Stability against breakup of charges (−1, −1, +2, +1, −1) of masses (5, 5, 1.5, 1.5, 1) in a plane

Five point charges move in a continuous plane, with H = Σ pᵢ²/2mᵢ + Σᵢ<ⱼ qᵢqⱼ/rᵢⱼ and ħ = 1. Particles 1 to 5 have charges −1, −1, +2, +1, −1 and masses 5, 5, 1.5, 1.5, 1. E is the bottom of the spectrum, at zero total momentum, with identical particles symmetric in space. Labels such as 13 name groups of particles. Is there a bound state, and by how much?

All bounds are rounded outwards (lower ones down, upper ones up), with T and the required −V rounded up. Percentages come from the printed numbers and, except the first trial function's, are rounded down.

By the HVZ theorem the continuum starts at the lowest breakup into two fragments. A trial energy proves binding only against lower bounds on those. A fragment with no attraction counts as 0, and a pair with attraction −g/r and ν = 1/mᵢ + 1/mⱼ has −2g²/ν. Triples are bounded below by a verified local energy (Barta) or by their pairs, and quadruples by a splitting into triples. Upper bounds come from Gaussians or from their own breakups. Rounded outwards:
13, 23: g = 2, ν = 13/15, energy [−9.2308, −9.2307]
14, 24: g = 1, ν = 13/15, energy [−2.3077, −2.3076]
35: g = 2, ν = 5/3, energy −4.8
45: g = 1, ν = 5/3, energy −1.2
123: [−14.7486, −14.6674], at least 58% below its pair 13
124: [−2.6887, −2.6730], at least 15% below its pair 14
134, 234: [−9.2444, −9.2307], not shown to be below its pair 13
135, 235: [−11.1922, −11.1482], at least 20% below its pair 13
145, 245: [−2.3173, −2.3101], at least 0.10% below its pair 14
345: [−4.8073, −4.8000], not shown to be below its pair 35
1234: [−15.9587, −14.7064]
1235: [−15.3201, −14.6696]
1245: [−2.9729, −2.6730]
1345, 2345: [−11.8321, −11.2063]

The breakups, up to symmetry, are:
fragments | their charges | energy
123 + 45 | 0, 0 | [−15.9486, −15.8674]
1234 + 5 | +1, −1 | [−15.9587, −14.7064]
1235 + 4 | −1, +1 | [−15.3201, −14.6696]
135 + 24 | 0, 0 | [−13.4999, −13.4558]
145 + 23 | −1, +1 | [−11.5481, −11.5408]
1345 + 2 | +1, −1 | [−11.8321, −11.2063]
134 + 25 | +2, −2 | [−9.2444, −9.2307]
124 + 35 | −1, +1 | [−7.4887, −7.4730]
345 + 12 | +2, −2 | [−4.8073, −4.8000]
1245 + 3 | −2, +2 | [−2.9729, −2.6730]
125 + 34 | −3, +3 | 0
The threshold is in [−15.9587, −15.8674]. If the lowest breakup has oppositely charged fragments, their 1/r tail binds them. So it's enough to get below the breakups whose fragments aren't oppositely charged, which lie at or above −15.9486 (123 + 45).

A first trial function is exp(−Σ aᵢⱼrᵢⱼ²), with a₁₃ = a₂₃ = 5.7, a₁₄ = a₂₄ = 0.014, a₃₅ = 0.015, a₄₅ = 0.56 and the rest zero. Its kinetic energy is Σaν ≈ (2 × 5.7 × 13/15 + 2 × 0.014 × 13/15 + 0.015 × 5/3 + 0.56 × 5/3) ≈ 10.86. Each ⟨1/r⟩ is √(2π/Ω), where Ω is the pair's resistance in a network of conductances aᵢⱼ: Ω₁₂ = 0.3500, Ω₁₃ = Ω₂₃ = 0.1751, Ω₁₄ = Ω₂₄ = 23.57, Ω₁₅ = Ω₂₅ = 24.10, Ω₃₄ = 23.51, Ω₃₅ = 24.04, Ω₄₅ = 1.755. The potential energy is 4.237 − 4 × 5.990 − 2 × 0.5163 + 2 × 0.5106 + 2 × 0.5170 − 2 × 0.5112 − 1.892 ≈ −21.61. The total, about −10.75, is 33% short of −15.9587.

Sums of such Gaussians, symmetrized and with every aᵢⱼ locally optimized as a random search adds terms, under a growing cap on their widths, give in ball arithmetic the upper bounds U. Margins are relative, and rounded down.
Gaussians | U | margin below −15.9587 | below −15.8674 (no proof) | seconds
1 | −12.99 | −18.7% | −18.2% | 0.09
4 | −15.38 | −3.63% | −3.08% | 0.4
12 | −15.80 | −0.995% | −0.425% | 1.2
35 | −16.0629 | 0.652% | 1.23% | 2.5
100 | −16.1441 | 1.16% | 1.74% | 6.0
300 | −16.1581 | 1.24% | 1.83% | 35

U first passes −15.9587 with 35 Gaussians. The system is bound, by at least 0.199. A separate splitting of H into triples gives E ≥ −19.885, so the binding energy is at most 4.02.

In the last trial state (⟨1/r⟩ is rounded so as to raise the energy, and ⟨r⟩ is uncertified):
pairs | qᵢqⱼ | ⟨1/r⟩ | ⟨r⟩ | ⟨r⟩ of the pair alone
12 | +1 | 4.9188 | 0.312 | –
13, 23 | −2 | 8.2535 | 0.247 | 0.217
14, 24 | −1 | 2.5739 | 0.779 | 0.433
15, 25 | +1 | 1.9454 | 0.889 | –
34 | +2 | 2.0676 | 0.809 | –
35 | −2 | 2.3240 | 0.872 | 0.417
45 | −1 | 2.4509 | 0.779 | 0.833
Its potential energy is thus V ≤ −32.315, and its kinetic energy is found to be T ≤ 10.118/m₁ + 10.118/m₂ + 14.939/m₃ + 1.5403/m₄ + 1.1254/m₅. For other masses the same state, best dilated, gives E ≤ −V²/(4T). That proves binding if it's below each breakup whose fragments don't have opposite charges, since a 1/r tail binds any that do. For a fragment of three or more, lighter particles keep the lower bound, and ones f times as heavy at worst multiply it by f. For example:
change | T | E ≤ | those breakups ≥ | verdict
m₁ × 0.8 | 16.665 | −15.665 | −15.949 (123 + 45) | undecided
m₁ × 1.25 | 15.755 | −16.570 | −19.636 (123 + 45) | undecided
m₃ × 0.8 | 18.649 | −13.998 | −15.949 (123 + 45) | undecided
m₃ × 1.25 | 14.167 | −18.427 | −19.636 (123 + 45) | undecided
m₄ × 0.8 | 16.416 | −15.903 | −15.840 (123 + 45) | bound
m₄ × 1.25 | 15.954 | −16.363 | −16.053 (123 + 45) | bound
m₅ × 0.8 | 16.441 | −15.878 | −15.793 (123 + 45) | bound
m₅ × 1.25 | 15.934 | −16.384 | −16.298 (135 + 24) | bound
m₁ and m₂ × 0.8 | 17.171 | −15.203 | −15.949 (123 + 45) | undecided
m₁ and m₂ × 1.25 | 15.350 | −17.007 | −19.636 (123 + 45) | undecided
At the original masses it's enough that −V ≥ 32.118 > √(4 × 16.159 × 15.9587). The repulsions add up to at most 12.95 and can only raise thresholds, so they could all be 1.5% stronger.